Exact dimer ground states of a spin-(1, 1, ½, ½) chain with two dimers per cell

Each cell n ∈ ℤ has spins aₙ, bₙ, cₙ and dₙ of lengths 1, 1, ½ and ½ (ħ = 1), in that order. With Tₙ = aₙ + bₙ and Uₙ = cₙ + dₙ,

H = D + λV, D = Σₙ [0.5 Tₙ² + Uₙ²], V = Σₙ [aₙ₊₁·Tₙ + bₙ·Uₙ].

Singlets on these dimers have energy 0. Bracket the range −λ₋ ≤ λ ≤ λ₊ in which no state is lower.

Bounds are rounded outwards (lower ones down, upper ones up). Percentages come from the printed bounds.

If C is a spin, or a sum of spins, outside a dimer of total spin T, and has length at most ℓ, then −r T²/2 ≤ C·T ≤ ℓ T²/2, with r = 1 for ℓ = ½ and ℓ + 1 otherwise, the triplet being the worst case. H ≥ 0 as long as each dimer's term in D pays for its terms in λV.

For λ > 0, the terms of V, grouped by dimer, obey aₙ₊₁·Tₙ ≥ −2 Tₙ²/2 and bₙ·Uₙ ≥ −2 Uₙ²/2, so λ₊ ≥ 1/2. H is also the sum of the translates of

0.375 T₁² + 0.125 T₂² + U₁² + λ[a₂·T₁ + b₁·U₁],

which on a₁…b₂ first turns negative at |λ| = 0.9891 for total spin 0, 0.5501 for 1, 0.8597 for 2 and 1.5924 for 3 (and no sooner for any other), so λ₊ ≥ 0.55.

Any state with ⟨λV⟩ < 0 wins once |λ| > ⟨D⟩/|⟨V⟩|. Trial states that gained little or nothing are left out. As a product state that repeats every cell, couple b₁ with a₂ to a singlet, so that ⟨b₁·a₂⟩ = −2; couple c₁ with d₁ to a singlet, so that ⟨c₁·d₁⟩ = −3/4. Per cell this has ⟨D⟩ = 2 and ⟨V⟩ = −2, so λ₊ ≤ 1. Matrix-product states of bond dimension χ give λ₊ ≤ 0.8971/1.1142 ≤ 0.8052 (χ = 4), 0.7496/1.0239 ≤ 0.7322 (χ = 8) and 0.7134/1.0112 ≤ 0.7055 (χ = 16). Sharing each term among its copies in a cluster, equally or optimally, gives these lower bounds on λ₊:

best cluster tried of each length | equal shares | optimized | short of 0.7055 by | time
a₁…a₂ | 0.4999 | 0.4999 | 29% | 0.03 s
a₁…b₂ | 0.4999 | 0.550 | 22% | 0.05 s
a₁…c₂ | 0.4999 | 0.550 | 22% | 0.09 s
a₁…d₂ | 0.4999 | 0.550 | 22% | 0.2 s
a₁…a₃ | 0.4999 | 0.649 | 8.0% | 1 s
d₁…a₄ | 0.4999 | 0.649 | 8.0% | 7 s

So 0.649 ≤ λ₊ ≤ 0.7055. The lower bound comes from the row a₁…a₃, and the upper from the state with χ = 16, by separate certificates that are not printed.

For λ < 0, the terms of −V, grouped by dimer, obey −aₙ₊₁·Tₙ ≥ −Tₙ²/2 and −bₙ·Uₙ ≥ −Uₙ²/2, so λ₋ ≥ 1.

As a product state that repeats every cell, couple c₁ with d₁ to a singlet, so that ⟨c₁·d₁⟩ = −3/4; point a₁, b₁ up. Per cell this has ⟨D⟩ = 3 and ⟨V⟩ = 2, so λ₋ ≤ 3/2. The best state of a finite run, with singlets elsewhere, gives λ₋ ≤ 1.3861 on a₁…b₂ (total spin 1). Matrix-product states give λ₋ ≤ 1.5188/1.1969 ≤ 1.269 (χ = 4), 0.78961/0.71171 ≤ 1.1095 (χ = 8), 0.69471/0.63540 ≤ 1.0934 (χ = 16) and 0.66582/0.61101 ≤ 1.0898 (χ = 32). Clusters give these lower bounds on λ₋:

best cluster tried of each length | equal shares | optimized | short of 1.0898 by | time
a₁…a₂ | 0.9999 | 0.9999 | 8.2% | 0.03 s
d₁…a₃ | 0.9999 | 0.9999 | 8.2% | 0.03 s
c₁…a₃ | 0.9999 | 0.9999 | 8.2% | 0.05 s
b₁…a₃ | 0.9999 | 0.9999 | 8.2% | 0.1 s
a₁…a₃ | 0.9999 | 1.022 | 6.2% | 0.9 s
d₁…a₄ | 0.9999 | 1.022 | 6.2% | 7 s

So 1.022 ≤ λ₋ ≤ 1.0898. The lower bound comes from the row a₁…a₃, and the upper from the state with χ = 32, by separate certificates that are not printed.